A band-filling lower bound for the Hubbard model on the two-leg ladder at n = 1/2

Spin-½ electrons move on an infinite one-dimensional lattice with sites A and B in each cell. Each cell's bonds, with the far end's cell offset in brackets, are of two types:
  α (legs): A–A(1), B–B(1), with t = 1
  β (rungs): A–B, with t = 0.7
Each site has three bonds.

  H = −Σ_bonds t T_ij + Σ_sites U d_i,

with T_ij = Σ_σ (c†_iσ c_jσ + h.c.), n_i = n_i↑ + n_i↓ and d_i = n_i↑ n_i↓. Here U = 6. There are n = 1/2 electrons per site, or 1 per cell, and e is the ground-state energy per site. How well does Pauli's principle for the Hubbard operators bound e?

Bounds are rounded outwards (lower ones down, upper ones up). Gaps and percentages come from the printed numbers.

All sites are equivalent, so a ground state averaged over lattice symmetries and spin rotations has ⟨n_iσ⟩ = 1/4. Split c_σ into ξ_σ = c_σ(1 − n_−σ) and η_σ = c_σ n_−σ. Their mean anticommutators are 3/4 and 1/4, with no cross term. On a site Σ_σ η†η = 2d and ξ†η = 0, so for any μ and λ, H − μN is a quadratic form in (ξ, η). Each level ε of the hopping matrix gives it the block [[ε − μ, ε − λ], [ε − λ, ε − μ + 3]]. Since 0 ≤ A†A ≤ {A, A†} for any sum A of these operators, the matching block of occupations lies between 0 and diag(3/4, 1/4). Its least energy f is the sum of the negative eigenvalues of that diagonal matrix times the form's block. They solve E² − τE + D = 0, with τ the product's trace and D its determinant. With both spins,
  e ≥ 0.5μ + 2 avg f(ε),
where avg is the mean over the levels.

At wave number k the levels solve ε² + (4 cos k)ε + 1.51 + 2 cos 2k = 0. Let w sum the products of t over the walks of j steps from A to each site. By j:
    1: 1 on A(−1), A(1); 0.7 on B. Σw² = 2.49.
    2: 2.49 on A; 1.4 on B(−1), B(1); 1 on A(−2), A(2). Σw² = 12.1201.
    3: 4.543 on B; 4.47 on A(−1), A(1); 2.1 on B(−2), B(2); 1 on A(−3), A(3). Σw² = 71.420649.
    4: 12.1201 on A; 9.772 on B(−1), B(1); 6.94 on A(−2), A(2); 2.8 on B(−3), B(3); 1 on A(−4), A(4). Σw² ≈ 451.89.
The moment M_j = avg ε^j is (−1)^j w at the start, and M_2j = Σw². So M_2 = 2.49, M_4 = 12.1201, M_6 = 71.420649 and M_8 ≈ 451.89, and odd ones vanish. Numbers marked ≈ are rounded from exact fractions, which the later steps use.

A site's |t| add up to 2.7, so x = ε/2.7 lies in [−1, 1], and any polynomial p(x) ≤ f there gives a bound. It suffices that p ≤ 0, p ≤ τ and p² − τp + D ≥ 0, which exact root isolation confirms. The mean of x^j is M_j/2.7^j, shown rounded where it is long.
  μ = −0.5, λ = −1.6: τ = ε + 1.25, D = 0.15ε − 0.151875, p = −0.863x² + 0.743x − 0.16, and −0.25 + 2(−0.16 − 0.863 × 83/243) gives e ≥ −1.1596.
  μ = −1.2, λ = −2: τ = ε + 1.95, D = 0.2625ε + 0.195, p = −0.247x⁴ + 0.558x³ − 0.4x² + 0.097x − 0.009, and −0.6 + 2(−0.009 − 0.4 × 83/243 − 0.247 × 0.22806) gives e ≥ −1.0040.
  μ = −1, λ = −1.8: τ = ε + 1.75, D = 0.2625ε + 0.1425, p = 0.457x⁶ − 0.484x⁵ − 0.67x⁴ + 1.112x³ − 0.468x² + 0.054x − 0.002, and −0.5 + 2(−0.002 − 0.468 × 83/243 − 0.67 × 0.22806 + 0.457 × 0.18435) gives e ≥ −0.9609.
For the last, with each entry rounded from its exact value:
ε | τ | D | roots | f | p
−2.7 | −0.950 | −0.566 | −1.365, 0.415 | −1.365 | −1.365
−2.025 | −0.275 | −0.389 | −0.776, 0.501 | −0.776 | −0.791
−1.35 | 0.400 | −0.212 | −0.302, 0.702 | −0.302 | −0.305
−0.675 | 1.075 | −0.035 | −0.031, 1.106 | −0.031 | −0.064
0 | 1.750 | 0.143 | 0.086, 1.664 | 0 | −0.002
0.675 | 2.425 | 0.320 | 0.140, 2.285 | 0 | −0.003
1.35 | 3.100 | 0.497 | 0.170, 2.930 | 0 | −0.003
2.025 | 3.775 | 0.674 | 0.188, 3.587 | 0 | −0.001
2.7 | 4.450 | 0.851 | 0.200, 4.250 | 0 | −0.001

Upper bounds come from trial states. Uncorrelated sites, filled at random so as to minimize just the on-site terms, have energy 0. A Hartree–Fock state (local spins up to 0.22, hardly any net spin) gives e ≤ −0.7182. Matrix-product states of bond dimension 16, 40 and 100 give e ≤ −0.8060, −0.8203 and −0.8243. A gap is the distance from a lower bound to −0.8243, relative to the energy 0.8243 gained over the uncorrelated sites.

Higher degrees use longer walks:
highest degree allowed | μ | λ | lower bound | gap | seconds
2 | −0.5 | −1.6 | −1.1596 | 41% | 0.2
4 | −1.2 | −2 | −1.0040 | 22% | 0.2
6 | −1 | −1.8 | −0.9609 | 17% | 0.2
8 | −1 | −1.7 | −0.9488 | 15% | 0.2
12 | −1 | −1.66 | −0.9426 | 14% | 0.3
16 | −1.03 | −1.63 | −0.9387 | 14% | 0.4
24 | −1.04 | −1.61 | −0.9367 | 14% | 0.7

Bounding the two parts of H separately gives −1.0205 for the free band (at degree 24) and 0 for the on-site term, a gap of 24%. The table's last row closes 43% of that. With λ = μ, so that no multiple of ξ†η = 0 is added to H − μ Σ c†c, degree 24 gives −0.9726 in place of −0.9367.

Anderson's bound instead spreads one cell of H − μN over equivalent terms of an operator h on the sites A0 B0 A1 B1 A2 B2, numbered from 1, and takes its lowest level over all particle numbers. Sites are named by position, so B1 is site B of cell 1. The best weights, at μ = −0.5, round to
  h = −2(T_13 + T_24 + T_35 + T_46)/4 − 0.42(T_12 + T_56)/2 − 0.28 T_34 + 5.57(d_1 + d_2 + d_5 + d_6)/4 + 6.43(d_3 + d_4)/2 + 0.34(n_1 + n_2 + n_5 + n_6)/4 + 0.66(n_3 + n_4)/2.
With 0, 1, 2, … electrons the lowest levels are about 0.00, −0.75, −1.32, −1.369, −1.346, −1.00, −0.49, 0.80, 2.34, 4.20, 6.35, 9.96, 14.00. The proved minimum gives e ≥ [−1.3689 − 0.5]/2 ≥ −0.9345.
Below, U varies, and new upper bounds are from mean-field states.
U | separate parts | degree 24 | cluster | upper bound
1.5 | −1.0205 | −0.9709 | −1.0463 | −0.9192
3 | −1.0205 | −0.9533 | −0.9965 | −0.8314
6 | −1.0205 | −0.9367 | −0.9345 | −0.8243
12 | −1.0205 | −0.9227 | −0.8770 | −0.6774
24 | −1.0205 | −0.9129 | −0.8373 | −0.6760
The cluster beats the degree-24 bound at U = 6, 12 and 24.

Result: −0.9345 ≤ e ≤ −0.8243, a gap of 13%. The lower bound comes from the cluster, as worked above. The best mean-field energy found, −0.7182, is too high by 0.1061 to 0.2163.